Bounds on the magnetization curve of the spin-1/2 Heisenberg antiferromagnet on the bilayer triangular lattice, J = (1, 1)

Spins 1/2 sit on the infinite bilayer triangular lattice. Its 2D cell has two sites (A1, A2), and A1(1,0) is A1 shifted by (1,0) cells. Each cell's seven bonds form two symmetry classes:
class 1, J₁ = 1: A1–A1(1,0), A1–A1(0,1), A1–A1(1,−1), A2–A2(1,0), A2–A2(0,1), A2–A2(1,−1) (in a layer, making separate nets)
class 2, J₂ = 1: A1–A2 (rungs, making dimers)
H = Σ J Sᵢ·Sⱼ − h Σ Sᶻᵢ counts each bond once, with ħ = 1. Bound the ground-state energy per site e at every h ≥ 0, and the field h* at which all spins become polarized.

Decimal bounds and ranges are rounded outwards (lower ends down, upper ends up). Gaps come from the rounded bounds.

Let c₁, c₂ be the mean of ⟨S·S⟩ over each class, and m that of ⟨Sᶻ⟩. Then e = 3c₁ + (1/2)c₂ − hm. A piece with total spin T has Tᶻ ≤ T, so any rising line under its levels, plotted against T, is an operator inequality in Tᶻ. Averaged over the piece's symmetry copies, it holds for these means in any state. S₁, S₂, … are a piece's spins as listed, and a sum of spins shares its letter with its quantum number.

The bond A1–A1(1,0) has levels −3/4, 1/4 at T = 0, 1, so c₁ ≥ max[−3/4, 2m − 3/4].
The bond A1–A2 likewise gives c₂ ≥ max[−3/4, 2m − 3/4].
(a) On the triangle {A1, A1(1,0), A1(0,1)}, T = S₁+S₂+S₃ gives S₁·S₂ + S₁·S₃ + S₂·S₃ = (1/2)T(T+1) − 9/8. Its lowest level for each T is −3/4, 3/4 at T = 1/2, 3/2, and Tᶻ averages to 3m. So
  3c₁ ≥ max[−3/4, (9/2)m − 3/2].

Minimizing e under these, with c₁ ≤ 1/4, c₂ ≤ 1/4 and |m| ≤ 1/2, gives a broken line:
h | optimal c₁, c₂ | optimal m | e ≥
0 to 1 | −1/4, −3/4 | 0 | −9/8
1 to 11/2 | −1/4, −5/12 | 1/6 | −23/24 − (1/6)h
above 11/2 | 1/4, 1/4 | 1/2 | 7/8 − (1/2)h
As e is concave in h, and its slope is at least −1/2, only the corners need proof, each by a positive combination of the inequalities:
  h = 0: e = (1/2)c₂ + 3c₁ ≥ −3/8 − 3/4 = −9/8
  h = 1: e = (1/2)(c₂ − 2m) + 3c₁ ≥ −3/8 − 3/4 = −9/8
  h = 11/2: e = (1/2)(c₂ − 2m) + (3/2)(2c₁ − 3m) ≥ −3/8 − 3/2 = −15/8

Trial states give upper bounds. In the cone state the spins have azimuth 0° at A1, 180° at A2, advancing by 120° and 240° per cell along the axes, and one polar angle θ. So e ≤ −(1/2) sin²θ + (7/8) cos²θ − (1/2)h cos θ, which is least at cos θ = (2/11)h, up to 1.
State 1 has all spins up: c₁ = 1/4, c₂ = 1/4 and m = 1/2, so e ≤ 7/8 − (1/2)h.

The pieces are added one at a time below. Gaps are relative to 0.500, the size of the trial energy at h = 0. The last column is what the inequalities allow once e is at most the trial energy, before that is rounded.
h | e ≥ from bonds | with (a) | e ≤ | gap | m over its saturated value
0 | −2.625 | −1.125 | −0.500 (cone) | 125% | ≤ 0.50
1 | −2.625 | −1.125 | −0.545 (cone) | 116% | ≤ 0.60
2 | −2.625 | −1.292 | −0.681 (cone) | 122% | ≤ 0.69
3 | −2.625 | −1.459 | −0.909 (cone) | 110% | ≤ 0.78
4 | −2.625 | −1.625 | −1.227 (cone) | 80% | 0.06 to 0.87
5 | −2.625 | −1.792 | −1.636 (cone) | 31% | 0.25 to 0.96

Above h = 11/2 the lower bound equals the polarized state's energy, so h* ≤ 11/2 = 5.5. The cone is lower than that state up to h = 11/2. So h* = 11/2 exactly.